An off-centre donor in a flat parabolic wire

The confinement has ω_x = 0.25. In effective atomic units and without spin, H = ½p² + 0.03125(x − 0.5)² − 1/r. Enclose E, the lowest level with even parity under y → −y, in the 2D continuum.

Bounds, including intermediate ones, are rounded outwards (lower ones down, upper ones up), and each ε up to which W ≥ 0 is proved is rounded down. Gaps and percentages come from the printed numbers.

Expanded, H = H₀ − 1/r with H₀ = ½p² + 0.03125x² − 0.03125x + 0.0078125. Its normal modes have Ω = 0.25 along x, and motion along y is free. So its spectrum in the sector starts at E₀ = 0.125.

Dropping the harmonic terms leaves the Coulomb level n = 1/2, so E ≥ −2. Giving 0.4995p² to the attraction puts its level n = 1/2 at −2/0.999. Then H₀ − 0.4995p² starts at 0.125·√0.001 ≥ 0.003. Together, E ≥ −2.000. From above, the trial function e^(−λr) with n, abs(m) = 1/2, 0 has ⟨H⟩ = 0.5λ² − 2λ + 0.0078125 + (3/128)/λ², and λ = 2 gives E ≤ −1.986.

To prove E ≥ ε, show that H − ε has no negative eigenvalue. For a share t of the kinetic energy, write H − ε = [t(p² + λ²)/2 − 1/r] + W. The bracket is diagonal in the Sturmians, which are Coulomb functions with the common exponent λ and ⟨1/r⟩ = 1. Its entries are tλn − 1, with n = radial nodes + |m| + ½, so only the first few are negative. If W ≥ 0, then W ≥ WP(PWP)⁻¹PW for any projector P (Aronszajn), and with P on a few Sturmians that leaves a finite matrix. For one function φ, with w = ⟨s, Wφ⟩ on each Sturmian s, the determinant changes sign, so that one negative eigenvalue is lifted, if ⟨φ, Wφ⟩ + Σw²/(tλn − 1) < 0. Sturmians left out of a table have w = 0.

Take t = 0.996, λ = 2 and ε = −1.987. Then H₀ − 0.498p² starts at 0.125·√0.004 ≥ 0.0079056. That is at least ε + tλ²/2 = 0.005, so W ≥ 0. For the single Sturmian φ with n, abs(m) = 1/2, 0,
  Wφ = [0.004/r − 0.0051875 + 0.03125x² − 0.03125x]φ.
The table has each operator's element between s and φ at λ = 1. By scaling, w is their sum with the weights −0.0051875/2 ≈ −0.0025938, 0.03125/2³ ≈ 0.0039063 and −0.03125/2² = −0.0078125, plus 0.004 for s = φ.
s (n, abs(m)) | overlap | x² | x | w | tλn − 1 | w²/(tλn − 1)
1/2, 0 | 1/2 | 3/8 | 0 | 0.004168 | −0.004 | −0.004343
3/2, 0 | −1/2 | −9/8 | 0 | −0.003098 | 1.988 | 4.8e-6
3/2, 1 | 0 | 0 | 3/4 | −0.005859 | 1.988 | 1.7e-5
5/2, 0 | 0 | 9/8 | 0 | 0.004395 | 3.98 | 4.9e-6
5/2, 1 | 0 | 0 | −√3/4 | 0.003383 | 3.98 | 2.9e-6
5/2, 2 | 0 | 5√3/8 | 0 | 0.004229 | 3.98 | 4.5e-6
7/2, 0 | 0 | −3/8 | 0 | −0.001465 | 5.972 | 3.6e-7
7/2, 2 | 0 | −√15/8 | 0 | −0.001891 | 5.972 | 6.0e-7
The last column and ⟨φ, Wφ⟩ = 0.004168 add up to −1.4e-4 < 0. That lifts the bracket's only negative entry, so E ≥ −1.987.

Now P takes all Sturmians with n ≤ N. The upper bound is Rayleigh–Ritz's in the same shells, with its own λ, and both are checked in interval arithmetic.
N | functions | λ | t | lower | upper | gap/binding | seconds, given λ
1/2 | 1 | 2 | 0.996 | −1.986467 | −1.98632 | 7.0e-5 | 0.02
3/2 | 3 | 2 | 0.996 | −1.9864622 | −1.986432 | 1.4e-5 | 0.01
5/2 | 6 | 2 | 0.996 | −1.9864606 | −1.9864586 | 9.5e-7 | 0.02
The binding energy obeys 2.1114586 ≤ E₀ − E ≤ 2.1114606, and relative gaps use its lower end. The earlier lower bounds fall short of the best upper one by 0.64% (free atom), 0.64% (shared kinetic energy) and 0.026% (one-function projection).

At N = 3/2 and λ = 2, a small t leaves more Sturmians with tλn < 1, and a large t makes W ≥ 0 fail sooner:
t | 1/(tλ) | W ≥ 0 is proved up to ε = | lower
0.1 | 5.00 | −0.082 | none found
0.2 | 2.50 | −0.289 | none found
0.5 | 1.00 | −0.912 | −1.986546
0.996 | 0.502 | −1.985 | −1.9864622
0.997 | 0.502 | −1.987154 | −1.987154

The best Ritz function's moments (uncertified), with the first trial's in brackets, are ⟨1/r⟩ ≈ 4.01 (4.00), ⟨x²⟩ ≈ 0.184 (0.188), ⟨y²⟩ ≈ 0.186 (0.188) and ⟨x⟩ ≈ 0.00489 (0). The weights of abs(m) = 0 and 1 are 0.999965 and 3.5e-5.

Varying the offset, which leaves E₀ the same:
offset | binding at least | at most
0.05 | 2.1191 | 2.1192
0.3 | 2.1164 | 2.1165
0.5 | 2.1114 | 2.1115
0.65 | 2.1061 | 2.1062

The sector's lowest level of H + gx is concave in g, and its slope is the mean ⟨x⟩. So the chords between lower bounds at ±g and E ≤ −1.9864586 enclose that mean.
g | lower at g | lower at −g | mean ≥ | ≤
0.009 | −1.9864229 | −1.9865110 | 0.0039 | 0.0059
0.0009 | −1.9864563 | −1.9864651 | 0.0025 | 0.0073
0.00009 | −1.9864602 | −1.9864610 | −0.018 | 0.027